Gap of an XYZ ferromagnet at its factorizing field on the square–octagon lattice

Spins ½ sit on the square–octagon lattice (each site has 2 square bonds and 1 linking bond). H sums a term h over the bonds: P + Q, where P projects on |↑↑⟩ − 3|↓↓⟩ and Q on the singlet. Bound the least nonzero level Δ in the limit of large tori.

All bounds are rounded outwards (lower ones down, upper ones up). The percentage width comes from the printed bounds.

In Pauli matrices, h = 1/2 − (2/5)XX′ − (1/10)YY′ − (1/5)(Z + Z′). The two uniform products of |↑⟩ ± (√3/3)|↓⟩ have zero energy, and overlap by 1/2 per site. This H also governs the second moments of a random circuit of Haar gates on sites of dimension 2.

Upper bounds. Call one ground state's spin 0 and the orthogonal spin 1. Then h gives 01 the energy 4/5 and 11 the energy 2/5, with amplitude −1/5 for 01 ↔ 10 and −√3/5 for 01 ↔ 11. Waves of a few flips become orthogonal to both ground states on large tori. One flip spread evenly over all sites costs 3 × 3/5 = 9/5. The normalized uniform waves of one flip, two on square bonds and two on linking bonds have the matrix [[9/5,−2√3/5,−√6/5], [−2√3/5,18/5,0], [−√6/5,0,18/5]], whose lowest level gives Δ ≤ 1.47. Bloch waves of all configurations within 1, 2, 3, 4 moves of one flip (10, 32, 113, 429 per cell, 0.1 s) give 1.47, 1.38, 1.34, 1.33, and 67.4% of the best one's weight is on single flips. Allowing up to 5 moves gains nothing in the first 3 digits.

Lower bounds come from H² ≥ γH. In H², products of disjoint bonds are ≥ 0, and adjacent ones obey {h,h′} ≥ −c(h + h′), with c set by the worse parity sector of three spins:
on ↑↑↑, ↓↓↑, ↓↑↓, ↑↓↓: h + h′ = [[2,−3,0,−3], [−3,14,−5,0], [0,−5,10,−5], [−3,0,−5,14]]/10, {h,h′} = [[1,−9,15,−9], [−9,45,−35,17], [15,−35,25,−35], [−9,17,−35,45]]/50, c = 2/5
Also h² = h. So each bond is left with γ = 1 − 4 × 2/5 ≈ −0.60, which proves nothing.

Knabe's argument squares the star of bonds at each site, which counts each adjacent pair once and each h² twice. The star of 3 has gap (15 − √89)/10 ≥ 0.556. Then each bond is left with γ = 0.556 + 0.556 − 1, and Δ ≥ 0.112.
The squares of bonds have gap (10 − 4√2)/5 ≥ 0.868. Square each instead, correct the count of h², and pay c for the adjacent pairs left over. Then the weakest bonds, the linking ones, are left with γ = 1 − 4 × 2/5 ≈ −0.60, which proves nothing.

A semidefinite program instead splits H² − γH, sharing out its nearby products and each P and Q among clusters so that every cluster's operator is ≥ 0:
clusters added | shapes so far | unknown weights | Δ ≥ | seconds
three connected sites | 2 | 6 | fails (≈ −0.60) | 0.01
a site with its neighbours and all their mutual bonds | 3 | 12 | 0.113 | 0.03
loops of 4 and 8 sites | 5 | 26 | 0.464 | 0.5
all connected sets of 4 | 8 | 47 | 0.464 | 0.6
all connected sets of 5 | 15 | 133 | 0.528 | 0.7
Without the products of disjoint bonds, the last row would give 0.138.

So 0.528 ≤ Δ ≤ 1.33, a width of 60% of the upper bound.